Anticommuting sets for ten Pauli strings on three qubits

Each site has a spin ½ with Pauli matrices X, Y, Z, and a string is a product of these. Enclose the lowest eigenvalue E₀ of
  (a) H = 3X₁ + X₁X₂ + 2Z₁X₂ − 2X₁Z₂ − 2X₂X₃ − Z₂X₃ − 2Z₂Z₃ + 3Z₂Y₃ + 2X₁Z₂Z₃ + 3Y₁Z₂Z₃
  (b) H = −X₁ + 2X₁X₂ − 3Z₁X₂ + 2X₁Z₂ + X₂X₃ − Z₂X₃ − Z₂Z₃ − Z₂Y₃ + 3X₁Z₂Z₃ − Y₁Z₂Z₃

Bounds are rounded outwards (lower ones down, upper ones up). Percentages come from the rounded numbers as printed.

(a) Giving each term its own lowest eigenvalue, E₀ ≥ −21. These terms anticommute:
  X₁ with Z₁X₂, Y₁Z₂Z₃
  X₁X₂ with Z₁X₂, X₁Z₂, Z₂X₃, Z₂Z₃, Z₂Y₃, X₁Z₂Z₃
  Z₁X₂ with Z₂X₃, Z₂Z₃, Z₂Y₃
  X₁Z₂ with X₂X₃, Y₁Z₂Z₃
  X₂X₃ with Z₂X₃
  Z₂X₃ with Z₂Z₃, Z₂Y₃, X₁Z₂Z₃, Y₁Z₂Z₃
  Z₂Z₃ with Z₂Y₃
  Z₂Y₃ with X₁Z₂Z₃, Y₁Z₂Z₃
  X₁Z₂Z₃ with Y₁Z₂Z₃
A sum Σ aP of mutually anticommuting strings squares to Σ a², so it is at least −√(Σ a²). Splitting the terms into such groups,
  3X₁ + 3Y₁Z₂Z₃ ≥ −√(9 + 9) = −3√2
  X₁X₂ + 2Z₁X₂ − Z₂X₃ − 2Z₂Z₃ + 3Z₂Y₃ ≥ −√(1 + 4 + 1 + 4 + 9) = −√19
  −2X₁Z₂ − 2X₂X₃ ≥ −√(4 + 4) = −2√2
  2X₁Z₂Z₃ ≥ −2
and E₀ ≥ −2 − 5√2 − √19 ≥ −13.4300.

Putting a = ⟨P⟩ gives Σ⟨P⟩² ≤ 1 on any such set. These inequalities can be added with weights, even where the sets overlap. The weighted sets
  1 × {X₁, Z₁X₂}
  5 × {X₁Z₂, X₂X₃}
  5 × {X₁, Y₁Z₂Z₃}
  6 × {X₁X₂, Z₁X₂, Z₂X₃, Z₂Z₃, Z₂Y₃}
  5 × {Z₂X₃, Z₂Y₃, X₁Z₂Z₃, Y₁Z₂Z₃}
add up to 6⟨X₁⟩² + 6⟨X₁X₂⟩² + 7⟨Z₁X₂⟩² + 5⟨X₁Z₂⟩² + 5⟨X₂X₃⟩² + 11⟨Z₂X₃⟩² + 6⟨Z₂Z₃⟩² + 11⟨Z₂Y₃⟩² + 5⟨X₁Z₂Z₃⟩² + 10⟨Y₁Z₂Z₃⟩² ≤ 22. By Cauchy–Schwarz, with each squared coupling divided by its coefficient in that sum,
  ⟨H⟩² ≤ 22·(9/6 + 1/6 + 4/7 + 4/5 + 4/5 + 1/11 + 4/6 + 9/11 + 4/5 + 9/10) = 16433/105,
so E₀ ≥ −12.5102.

For an upper bound, take the state (unnormalized, with Z = 1 on ↑):
  (2 − 2i)|↑↑↑⟩ − |↑↑↓⟩ + (−1 − i)|↑↓↑⟩ + (6 − 3i)|↑↓↓⟩ − 3|↓↑↑⟩ + (−2 + i)|↓↑↓⟩ + 2i|↓↓↑⟩ − 7|↓↓↓⟩ on sites 1, 2 and 3, with ⟨X₁⟩ = ⟨X₁Z₂Z₃⟩ = −32/41, ⟨X₁X₂⟩ = −6/41, ⟨X₁Z₂⟩ = 80/123, ⟨Z₁X₂⟩ = −40/123, ⟨X₂X₃⟩ = 28/41, ⟨Z₂X₃⟩ = 14/123, ⟨Z₂Y₃⟩ = −56/123, ⟨Z₂Z₃⟩ = 33/41, ⟨Y₁Z₂Z₃⟩ = −16/41
This gives ⟨H⟩ = 3·(−32/41) − 6/41 + 2·(−40/123) − 2·(80/123) − 2·(28/41) − 14/123 − 2·(33/41) + 3·(−56/123) + 2·(−32/41) + 3·(−16/41) = −1430/123 ≤ −11.6260.

Hence −12.5102 ≤ E₀ ≤ −11.6260, a gap of 7.6% of the trial energy's depth below the spectrum's mean (at 0). Numerically (uncertified) E₀ ≈ −11.6854, so the lower bound has 93% of the slack. In the numerical ground state the sets have Σ⟨P⟩² ≈ 0.79, 0.91, 0.85, 0.99, 0.98. Equality in the bound would need, among other things, ⟨Y₁Z₂Z₃⟩ ≈ −0.53, ⟨Z₁X₂⟩ ≈ −0.50 and ⟨X₁X₂⟩ ≈ −0.29, where that state has −0.35, −0.25 and −0.15.

(b) Term by term, E₀ ≥ −16. Grouping the terms,
  2X₁X₂ − 3Z₁X₂ − Z₂X₃ − Z₂Z₃ − Z₂Y₃ ≥ −√(4 + 9 + 1 + 1 + 1) = −4
  2X₁Z₂ + X₂X₃ ≥ −√(4 + 1) = −√5
  3X₁Z₂Z₃ − Y₁Z₂Z₃ ≥ −√(9 + 1) = −√10
  −X₁ ≥ −1
and E₀ ≥ −5 − √5 − √10 ≥ −10.3984.

The weighted sets
  2 × {X₁, Z₁X₂}
  3 × {X₁Z₂, X₂X₃}
  4 × {X₁X₂, Z₁X₂, Z₂X₃, Z₂Z₃, Z₂Y₃}
  2 × {X₁X₂, Z₂X₃, Z₂Y₃, X₁Z₂Z₃}
  3 × {Z₂X₃, Z₂Y₃, X₁Z₂Z₃, Y₁Z₂Z₃}
add up to 2⟨X₁⟩² + 6⟨X₁X₂⟩² + 6⟨Z₁X₂⟩² + 3⟨X₁Z₂⟩² + 3⟨X₂X₃⟩² + 9⟨Z₂X₃⟩² + 4⟨Z₂Z₃⟩² + 9⟨Z₂Y₃⟩² + 5⟨X₁Z₂Z₃⟩² + 3⟨Y₁Z₂Z₃⟩² ≤ 14. By Cauchy–Schwarz,
  ⟨H⟩² ≤ 14·(1/2 + 4/6 + 9/6 + 4/3 + 1/3 + 1/9 + 1/4 + 1/9 + 9/5 + 1/3) = 8743/90,
so E₀ ≥ −9.8562.

For an upper bound, take the state:
  (4 + i)|↑↑↑⟩ − |↑↑↓⟩ + (6 + i)|↑↓↑⟩ + (−1 − i)|↑↓↓⟩ − 6|↓↑↑⟩ − |↓↑↓⟩ + 5|↓↓↑⟩ + (1 − i)|↓↓↓⟩ on sites 1, 2 and 3, with ⟨X₁⟩ = 14/121, ⟨X₁X₂⟩ = −32/121, ⟨X₁Z₂⟩ = −106/121, ⟨Z₁X₂⟩ = 114/121, ⟨X₂X₃⟩ = −4/11, ⟨Z₂X₃⟩ = 8/121, ⟨Z₂Y₃⟩ = 2/11, ⟨Z₂Z₃⟩ = −7/121, ⟨X₁Z₂Z₃⟩ = −10/11, ⟨Y₁Z₂Z₃⟩ = 26/121
This gives ⟨H⟩ = −14/121 + 2·(−32/121) − 3·(114/121) + 2·(−106/121) − 4/11 − 8/121 + 7/121 − 2/11 + 3·(−10/11) − 26/121 = −1055/121 ≤ −8.7190.

Hence −9.8562 ≤ E₀ ≤ −8.7190, a gap of 13% of the trial energy's depth below the spectrum's mean (at 0). Numerically E₀ ≈ −8.7723, so the lower bound has 95% of the slack. In the ground state the sets have Σ⟨P⟩² ≈ 0.89, 0.90, 0.99, 0.93, 0.94. Equality in the bound would need, among other things, ⟨X₁⟩ ≈ 0.71, ⟨X₁X₂⟩ ≈ −0.47 and ⟨Z₂Z₃⟩ ≈ 0.36, where that state has 0.06, −0.25 and −0.005.